Bose–Hubbard model on the face-centred cubic lattice at filling 1/4

Each site of the infinite face-centred cubic lattice holds any number of bosons, n = b†b. A site has 12 neighbours.
H = −Σ_⟨ij⟩ K_ij + Σ u_i, with K_ij = b_i†b_j + h.c. and u = 30n(n − 1).
Bound e, the lowest energy per site at mean density ⟨n⟩ = 1/4.

Bounds and percentage ranges are rounded outwards (lower ends down, upper ends up). Gaps and other percentages come from the printed numbers.

Anderson's bound writes H as a sum of overlapping cluster Hamiltonians h, each at least its lowest level. A chemical potential handles the density: replacing u by v = u + 12n shifts e by 3. Each h conserves N = Σ n, so small N can be diagonalized (levels at or near the minimum are rounded down, to certified floors). For the tail of large N, h is bounded by a sum of one-site floors, since ±K_ij ≤ n_i + n_j.
A bond has h = −K₁₂ + (1/12)(v₁ + v₂). On |1, 1⟩, |2, 0⟩ (symmetrized) it is [2, −2; −2, 7]. For N = 0…2 the lowest levels are 0, −0.0001, 1.298. For whole n the floor is 2.5n² − 2.5n ≥ 0 on each end, so h ≥ 0 for all N. So e ≥ −3 + 6 × (−0.0001) ≥ −3.001.

For the star of bonds around a site, let h be 0.51u + 4.14n at the centre, plus the mean of 0.49u + 3.54n − 6K over its 12 neighbours. For N = 0…6 the lowest levels are 0, −0.37, −0.575, −0.6664, −0.6661, −0.586, −0.431, and none is below −0.204 from there to N = 14. For whole n the floor is 15.3n² − 17.16n ≥ 2n − 3.86 on the centre and 1.225n² − 1.43n ≥ 2n − 2.205 on each of 12 tips, so h ≥ 2N − 30.32, which is at least −0.32 from N = 15 on. The stars add up to H with u replaced by u + 7.68n, so e ≥ −1.92 − 0.6664 ≥ −2.587.

Trial states bound e from above. The best Gutzwiller product of one-site states that was found has probabilities P(0), P(1), … ≈ 0.753, 0.245, 0.002, <0.001, … with |⟨b⟩| = 0.46. From its unrounded amplitudes, on-site energy 0.1531 and hopping −2.592 give e ≤ −2.438. Products of clusters of 2 sites, holding 1/12 of the bonds, give −2.440. Those of 3 sites, holding 1/6 of the bonds, give −2.443. Those of 4 sites, holding 1/4 of the bonds, give −2.445.

In the table, a cluster's bonds first have equal weights within a class, each with its share of its ends. Then each u, n and bond gets its own weight. The chemical potential is optimized for every entry. Sectors up to the listed N are certified one by one, on symmetric states, which hold the lowest level by Perron–Frobenius. A 4-clique is four mutually bonded sites, and also counts as two triangles on one bond. Gaps from the reweighted bounds to −2.445 are relative to T = 2.60, the size of the hopping energy in the cluster product.
clusters | sites | N ≤ | states in the largest sector | e ≥ (equal) | e ≥ (reweighted) | gap | seconds
bonds | 2 | 24 | 13 | −3.001 | −3.001 | 21% | 0.09
triangles | 3 | 4 | 4 | −3.001 | −3.001 | 21% | 0.03
4-cliques | 4 | 5 | 6 | −3.001 | −3.001 | 21% | 0.04
two triangles on one bond | 4, 4, 4 | 5 | 20 | −3.001 | −3.001 | 21% | 0.2
stars | 13 | 15 | 677 | −2.593 | −2.587 | 5.5% | 0.9

Once averaged over the lattice's symmetries, a state has the same ⟨n⟩, ⟨u⟩ and ⟨K⟩ throughout each class, and reweighting exploits that. The optimum of the equally weighted stars has these uncertified averages:
part | averages | its best share of the class's u or K
α: 1 site of degree 12 | ⟨n⟩ = 0.27, ⟨u⟩ = 0.126 | 0.50
β: 12 sites of degree 1 | ⟨n⟩ = 0.23, ⟨u⟩ = 0.104 | 0.50
12 bonds α–β | ⟨K⟩ = 0.45 | 1.00
After reweighting, ⟨u⟩ = 0.116 to 0.121 on sites and ⟨K⟩ = 0.45 on bonds. Leaving the weights of n or of u unoptimized gives −2.593 or −2.587. With all weights free, also making equivalent sites agree on every P(n) up to n = 4 adds nothing visible. At the reweighted optimum (−2.587) the 13-site cluster has N = 3 and 4 with weights 0.75 and 0.25, and P(n) ≈ 0.752, 0.246, 0.002, <0.001, … on a site of degree 12, against 0.753, 0.245, 0.002, <0.001, … in the cluster product. Thus −2.587 ≤ e ≤ −2.445, and the Gutzwiller bound is too high by 0.26% to 5.8% of T.

With the hopping scaled by s, using reweighted stars:
s | e ≥ | Gutzwiller e ≤ | its largest |⟨b⟩|
1/4 | −0.620 | −0.576 | 0.44
1/2 | −1.260 | −1.176 | 0.45
3/4 | −1.916 | −1.798 | 0.46
5/4 | −3.268 | −3.093 | 0.47
3/2 | −3.959 | −3.761 | 0.47
2 | −5.361 | −5.126 | 0.48
As e is concave in s, the true hopping energy at s = 1 is at least (−5.361 + 2.445)/1 = −2.916 and at most (−2.445 + 0.62)/0.75 < −2.433.